Moment hierarchy for the spin-1/2 Heisenberg model on the J₁–J₂ square lattice, J = (1, −0.6)

Spins 1/2 sit on the infinite J₁–J₂ square lattice. Its 2D cell has one site (A), and A(1,0) is A shifted by (1,0) cells. Each cell's four bonds form two symmetry classes:
class 1, J₁ = 1: A–A(1,0), A–A(0,1) (first neighbours, making a connected net)
class 2, J₂ = −0.6: A–A(1,1), A–A(1,−1) (second neighbours, making separate nets)
H = Σ J Sᵢ·Sⱼ counts each bond once, with ħ = 1. Bound the ground-state energy per site, e.

Bounds and proved ranges are rounded outwards (lower ends down, upper ends up), and a tiny safety margin can shift even round values. Gaps and percentages come from the printed numbers.

Let c₁, c₂ be the means of ⟨S·S⟩ over each class. Then e = 2c₁ − 1.2 c₂. Adding angular momenta shows −c₂ ≥ −1/4 on a bond and 4c₁ ≥ −3/2 on a four-arm star (A, A(1,0), A(−1,0), A(0,1), A(0,−1)). Multiplying by 1.2 and 0.5 and summing gives e ≥ −1.0500.

Any state bounds e from above. These repeat a unit along the given cell vectors, perhaps with commuting or disjoint gates on top, so that interval arithmetic can evaluate them on the infinite lattice.
optimized unit | repeated by | e ≤
two unentangled spins | (1,1) (1,−1) | −0.8 + 10⁻⁶
two spins with 8 commuting gates exp(−iθSᶻSᶻ), one a bond, in local axes | (1,1) (1,−1) | −0.9071
one 16-site cluster | (4,0) (0,4) | −0.8852
one 16-site cluster joined by three 4-site gates | (4,0) (0,4) | −0.9196

The matrix ⟨P†Q⟩ over any list of operators is positive semidefinite in every state. A ground state averaged over symmetries keeps its energy, so entries can be equated under translations and 8 point operations, and many vanish or coincide by spin symmetries and time reversal. Optimizing over the remaining entries, or moments, is a semidefinite program, whose dual certificate is verified in interval arithmetic. The list is centred on A, with 1 included, and reach is the sum of an operator's sites' distances from the centre, in bonds. For example, with A, A(1,0), A(1,1) as sites 0 to 2, the matrix's real part, summed over components, includes
P \ Q | S₀ | S₁ | S₂ | iS₀×S₁ | iS₀×S₂
S₀ | 3/4 | c₁ | c₂ | −c₁ | −c₂
S₁ | c₁ | 3/4 | c₁ | c₁ | 0
S₂ | c₂ | c₁ | 3/4 | 0 | c₂
iS₀×S₁ | −c₁ | c₁ | 0 | 3/8 − (1/2)c₁ | (1/2)c₁
iS₀×S₂ | −c₂ | 0 | c₂ | (1/2)c₁ | 3/8 − (1/2)c₂

rung | operators added (how many) | moments | e ≥ | relative gap to −0.9196 | uncertified c₁, c₂ | seconds
1 | Sᵢ to reach 1 (9) | 5 | −2.4001 | 161% | −0.75, 0.75 | <0.1
2 | Sᵢ to reach 4 (81) | 44 | −2.4001 | 161% | −0.75, 0.75 | <0.1
3 | Sᵢ·Sⱼ on bonds to reach 6 (156) | 222 | −1.0425 | 13% | −0.37, 0.25 | 0.6
4 | Sᵢ×Sⱼ on bonds to reach 4 (72) | 362 | −0.9707 | 5.6% | −0.35, 0.23 | 1
5 | rank-2 SᵢSⱼ on bonds to reach 4 (72) | 362 | −0.9706 | 5.5% | −0.35, 0.23 | 1
6 | products of spins two steps apart to reach 2 (96) | 780 | −0.9531 | 3.6% | −0.34, 0.23 | 2
7 | three-spin products to reach 2 (112) | 1135 | −0.9493 | 3.2% | −0.34, 0.23 | 4
8 | Sᵢ to reach 6 (169); Sᵢ·Sⱼ on bonds to reach 9 (376); Sᵢ×Sⱼ on bonds to reach 6 (156); rank-2 SᵢSⱼ on bonds to reach 10 (420); products of spins two steps apart to reach 3 (216) | 4567 | −0.9438 | 2.6% | −0.34, 0.23 | 110
Rank 2 is the symmetric traceless part of the tensor product, and pairs two steps apart get all three products. Three-spin products live on connected triples, as Sᵢ(Sⱼ·Sₖ) and Sᵢ·(Sⱼ×Sₖ). The levels of a bond require −c₂ ≥ −0.25, but rungs 1 and 2 have −0.75 and −0.75. Rung 3 has −0.25.

Starting from rung 7's −0.9493, each group of operators is either dropped or extended by one shell, and the extensions' gains were used to choose rung 8:
operators | e ≥ if dropped | next reach (how many) | moments | e ≥ if extended
Sᵢ | −0.9597 | 5 (121) | 1468 | −0.9475
Sᵢ·Sⱼ on bonds | −0.9499 | 7 (236) | 1334 | −0.9492
Sᵢ×Sⱼ on bonds | −0.9556 | 5 (128) | 1422 | −0.9471
rank-2 SᵢSⱼ on bonds | −0.9493 | 5 (128) | 1422 | −0.9493
products of spins two steps apart | −0.9574 | 3 (216) | 1404 | −0.9484
three-spin products | −0.9531 | 3 (320) | 1989 | −0.9472
Dropping Sᵢ costs most, 0.0104 or 35% of that rung's gap. Adding Sᵢ·Sⱼ on bonds gained 1.3576 at first, but only 0.0006 of that is lost by dropping them now.

Rung 8 raises the −1.0500 worked out above to −0.9438, with a separate certificate that isn't printed. So −0.9438 ≤ e ≤ −0.9196, which is 0.1196 to 0.1438 below the unentangled state's −0.8. Quantum Monte Carlo on 900 sites at temperature 1/40 gives an uncertified −0.9297 ± 0.0002, 58% of the way from the lower bound to the upper. Minimizing and maximizing a mean under rung 7 and e ≤ −0.9196 bounds it too.
symmetry-averaged mean | rung 8, uncertified | best trial state | proved range
c₁ | −0.337 | −0.325 | −0.345 to −0.312
c₂ | 0.226 | 0.224 | 0.192 to 0.246
S·S on A–A(2,0) (2 steps) | 0.211 | not run | 0.156 to 0.243
S·S on A–A(2,1) (2 steps) | −0.213 | not run | −0.263 to −0.150
S·S on A–A(3,0) (3 steps) | −0.200 | not run | −0.293 to −0.082
S·S on A–A(3,1) (3 steps) | 0.194 | not run | ≥ 0.097
S·S on A–A(4,0) (4 steps) | 0.191 | not run | not run

At other values of J₂, rung 7 and a state with commuting gates, its repeating unit and angles chosen afresh for each row, give these bounds, beside the rung's uncertified means:
J₂ | e ≥ | e ≤ | relative gap | c₁ | c₂ | S·S on A–A(2,0)
−1.2 | −1.2276 | −1.1863 | 3.5% | −0.33 | 0.24 | 0.23
−1 | −1.1337 | −1.0924 | 3.8% | −0.33 | 0.23 | 0.22
−0.8 | −1.0408 | −0.9992 | 4.2% | −0.34 | 0.23 | 0.22
−0.4 | −0.8597 | −0.8162 | 5.3% | −0.34 | 0.22 | 0.21
−0.2 | −0.7726 | −0.7268 | 6.3% | −0.34 | 0.21 | 0.20
0.2 | −0.6116 | −0.5544 | 10% | −0.34 | 0.18 | 0.17